Frustrating spins 2 on a pair of edge-sharing tetrahedra

All 6 sites have spin s = 2. H = Σ J Sᵢ·Sⱼ over 11 bonds:
J = 3 on 1–3, 1–4, 1–5, 1–6
J = 2 on 2–3, 2–4, 2–5, 2–6
J = x on 1–2, 3–4, 5–6
As x rises from 0, bound the first point x* at which the ground state's total spin changes.

Bounds are rounded outwards (lower ones down, upper ones up), and the intercepts and slopes of the states' lines are rounded up. Percentages come from the printed bounds.

Write H = A + xB. For x ≤ 0, Lieb–Mattis applies to the sublattices {1,2} and {3,4,5,6}, of spins 2×2 = 4 and 4×2 = 8, so S = 4. Let E be the lowest energy with S = 4, and F that of the other 12 sectors. Certified diagonalization (<0.1 s) gives, at x = 0:
S | multiplets | energy ≥ | slope ⟨B⟩ ≤
0 | 65 | −50.001 | −1.999
1 | 180 | −60.001 | 1.001
2 | 260 | −70.001 | 4.001
3 | 295 | −80.001 | 8.001
4 | 285 | −90.001 | 12.001
5 | 240 | −78.521 | 11.661
6 | 180 | −64.623 | 11.247
7 | 120 | −48.191 | 10.768
The 5 sectors left out have energy ≥ −29.005.

Split B into solvable pieces:
  S₁·S₂ ≥ −2×(2 + 1) = −6
  S₃·S₄ ≥ −2×(2 + 1) = −6; likewise S₅·S₆
So B ≥ −6 − 2×6 = −18. By Weyl, F ≥ −80.001 − 18x while E's state at x = 0 gives E ≤ −89.999 + 12.001x, so x* ≥ 9.998/30.001 ≥ 0.333.

E and F are concave, so they lie above their chords and below their states' lines ⟨A⟩ + x⟨B⟩. The spin holds while one of E's lines is under F's chords, and has changed once one of F's lines is under E's chords. A coarse scan first finds the spin changed at x = 3, so start there.
x = 3: E ≥ −54.001 with line −89.999 + 12.001x, and F ≥ −58.001 (S = 2) with line −69.999 + 4.001x.
  −89.999 + 12.001x minus F's chord is −9.998 at 0 and 4.005 at 3, so x* ≥ 3×9.998/14.003 ≥ 2.14.
  −69.999 + 4.001x minus E's chord is 20.002 at 0 and −3.995 at 3, so x* ≤ 3×20.002/23.997 ≤ 2.51.
x = 2.3: E ≥ −62.401 with line −89.999 + 12.001x, and F ≥ −61.601 (S = 3) with line −79.999 + 8.001x.
  [0, 2.3] is safe: at worst, at 2.3, −62.396 < −61.601.
  −89.999 + 12.001x minus F's chord is −0.7957 at 2.3 and 4.005 at 3, so x* ≥ 2.3 + 0.7×0.7957/4.8007 ≥ 2.416.
x = 2.55: E ≥ −59.401 with line −89.999 + 12.001x, and F ≥ −59.801 (S = 2) with line −69.999 + 4.001x.
  −89.999 + 12.001x minus F's chord is −0.7957 at 2.3 and 0.40455 at 2.55, so x* ≥ 2.3 + 0.25×0.7957/1.20025 ≥ 2.465.
x = 2.48: E ≥ −60.241 with line −89.999 + 12.001x, and F ≥ −60.161 (S = 3) with line −79.999 + 8.001x.
  [2.3, 2.48] is safe: at worst, at 2.48, −60.236 < −60.161.
  −89.999 + 12.001x minus F's chord is −0.07552 at 2.48 and 0.40455 at 2.55, so x* ≥ 2.48 + 0.07×0.07552/0.48007 ≥ 2.4910.
x = 2.505: E ≥ −59.9401 with line −89.9999 + 12.0001x, and F ≥ −59.9801 (S = 2) with line −69.9999 + 4.0001x.
  −89.9999 + 12.0001x minus F's chord is −0.078652 at 2.48 and 0.0404505 at 2.505, so x* ≥ 2.48 + 0.025×0.078652/0.1191025 ≥ 2.4965.
  −69.9999 + 4.0001x minus E's chord is 0.161348 at 2.48 and −0.0395495 at 2.505, so x* ≤ 2.48 + 0.025×0.161348/0.2008975 ≤ 2.5001.

So 2.4965 ≤ x* ≤ 2.5001. The width is 0.14% of the lower end, and Weyl's bound reached 13% of that end. To first order in x, S = 2 would cross at (−70.001 + 90.001)/(12.001 − 4.001) ≈ 2.50. Classical spins start to cant near 2.50. Further diagonalization finds a ground state with S = 2 at x = 2.51 and 3; S = 0 at x = 4, 6, 10 and 20.